Exactly solvable pieces for the spin-1/2 Heisenberg model on the rhombus-decorated trellis lattice, J = (1, 1, 1)

Spins 1/2 sit on the infinite trellis lattice with every bond replaced by two paths of two bonds. Its 2D cell has twelve sites (A1, A2, B1 to B4, C1 to C4, D1, D2), and B1(1,0) is B1 shifted by (1,0) cells. Each cell's 20 bonds form three symmetry classes:
class 1, J₁ = 1: A1–B1, A1–B1(1,0), A1–B2, A1–B2(−1,0), A2–B3, A2–B3(1,0), A2–B4, A2–B4(1,0) (making one-dimensional strands)
class 2, J₂ = 1: A1–C1, A1–C2, A1–C3, A1–C4(1,0), A2–C1(−1,0), A2–C2, A2–C3, A2–C4 (making one-dimensional strands)
class 3, J₃ = 1: A1–D1(0,1), A1–D2(0,1), A2–D1, A2–D2 (making squares)
H = Σ J Sᵢ·Sⱼ counts each bond once, with ħ = 1. Bound the ground-state energy per site, e.

Decimal bounds are rounded outwards (lower ones down, upper ones up). Gaps and percentages come from the printed numbers.

Let cₖ be the mean of ⟨S·S⟩ over class k. The classes have 2/3, 2/3 and 1/3 bonds per site, so e = (2/3)c₁ + (2/3)c₂ + (1/3)c₃. An operator inequality on a small piece, averaged over its symmetry copies, constrains c₁, c₂ and c₃ in any state. Minimizing e under such constraints gives a lower bound. A piece's sites are numbered as listed, and a sum of spins shares its letter with its quantum number.

Single bonds allow −3/4 ≤ c₁, c₂, c₃ ≤ 1/4, so e ≥ −5/4, with the optimum c = (−3/4, −3/4, −3/4).

Stars.
(a) On the ten-arm star {A1, B1, B2, C1, C2, C3, B1(1,0), B2(−1,0), C4(1,0), D1(0,1), D2(0,1)}, K = S₂+…+S₁₁ and T = S₁+K give S₁·K = (1/2)T(T+1) − (1/2)K(K+1) − 3/8, with minimum −3 at (K, T) = (5, 9/2) (next −5/2 at (4, 7/2), then −2 at (3, 5/2)). Its bonds 1–2, 1–3, 1–7, 1–8 (class 1), 1–4, 1–5, 1–6, 1–9 (class 2) and 1–10, 1–11 (class 3) give 4c₁ + 4c₂ + 2c₃ ≥ −3, which the last optimum's −15/2 violates.
By (a), e = (1/6)(4c₁ + 4c₂ + 2c₃) ≥ −1/2, now at c = (−1/4, −3/8, −1/4).

Complete multipartite pieces.
(b) On the square {A1, A2, C2, C3} (opposite corners first), K = S₁+S₂, L = S₃+S₄ and T = K+L give K·L = (1/2)T(T+1) − (1/2)L(L+1) − (1/2)K(K+1), with minimum −2 at (K, L, T) = (1, 1, 0) (next −1 at (1, 1, 1)). Its four bonds of class 2 give 4c₂ ≥ −2, which the last optimum's −3/2 satisfies.
They gain nothing, as c = (−1/4, −3/8, −1/4) still satisfies all 3 inequalities kept for these pieces. The others are 4c₁ ≥ −2, from equal weights on the square {A1, A1(1,0), B2, B1(1,0)} (opposite corners first); and 4c₃ ≥ −2, from equal weights on the square {A1, A2(0,1), D1(0,1), D2(0,1)} (opposite corners first).

Trial states give upper bounds.
Put B1, B2, B3, B4, C1, C2, C3, C4, D1 and D2 down and A1 and A2 up in every cell. Then 8 of 8, 8 of 8 and 4 of 4 bonds are antiparallel, so c = (−1/4, −1/4, −1/4) and e ≤ −5/12 < −0.4166.
On each antiparallel bond, with i up and j down, now apply exp(−2iθ SˣᵢSʸⱼ), and write s = sin θ, u = cos θ. These gates commute, and a partner of spin S shortens a site's mean spin by u^(2S). Summing 2S over a site's partners gives m = 10 (A1, A2) and 2 (B1, B2, B3, B4, C1, C2, C3, C4, D1, D2). With g = uᵐ⁻¹, a gated bond's ⟨S·S⟩ is multiplied by gᵢgⱼ + s(gᵢ + gⱼ):
  c₁ = −(1/4)u¹⁰ − (1/4)su − (1/4)su⁹
  c₂ = −(1/4)u¹⁰ − (1/4)su − (1/4)su⁹
  c₃ = −(1/4)u¹⁰ − (1/4)su − (1/4)su⁹
At s = 0.18, c ≈ (−0.2951, −0.2951, −0.2951) and e ≤ −0.4918.

Each row keeps the pieces above it, except in the last column. Gaps run from the exact fractions above to the −0.4918 of the gated state, relative to its magnitude.
pieces added | inequalities kept for these pieces (the strongest for each left side) | e ≥ | gap | e ≥ from these and single bonds
single bonds | 6 | −1.2500 | 154% | −1.2500
stars | 21 | −0.5000 | 1.7% | −0.5000
complete multipartite pieces | 3 | −0.5000 | 1.7% | −0.8334
The last column also rests on:
  for complete multipartite pieces, e = (1/6)(4c₂) + (1/6)(4c₁) + (1/12)(4c₃) ≥ −1/3 − 1/3 − 1/6 = −5/6
Of the inequalities kept in all rows together, 20 aren't printed above, as no bound in the table needs them.

So −0.5000 ≤ e ≤ −0.4918. With e ≤ −0.4918, single bonds and the lettered inequalities force c₁ ≤ 0.138; c₂ ≥ −0.500.

Varying J₂ alone also uses:
  4c₁ + 2c₃ ≥ −2, from equal weights on the six-arm star {A1, B1, B2, B1(1,0), B2(−1,0), D1(0,1), D2(0,1)}
  4c₂ + 2c₃ ≥ −2, from equal weights on the six-arm star {A1, C1, C2, C3, C4(1,0), D1(0,1), D2(0,1)}
  4c₁ + 4c₂ ≥ −5/2, from equal weights on the eight-arm star {A1, B1, B2, C1, C2, C3, B1(1,0), B2(−1,0), C4(1,0)}
The bound is then a broken line:
J₂ | optimal c | e ≥
0 to 1 | (−1/4, −1/4, −1/2) | −1/3 − (1/6)J₂
1 to 2 | (−1/4, −3/8, −1/4) | −1/4 − (1/4)J₂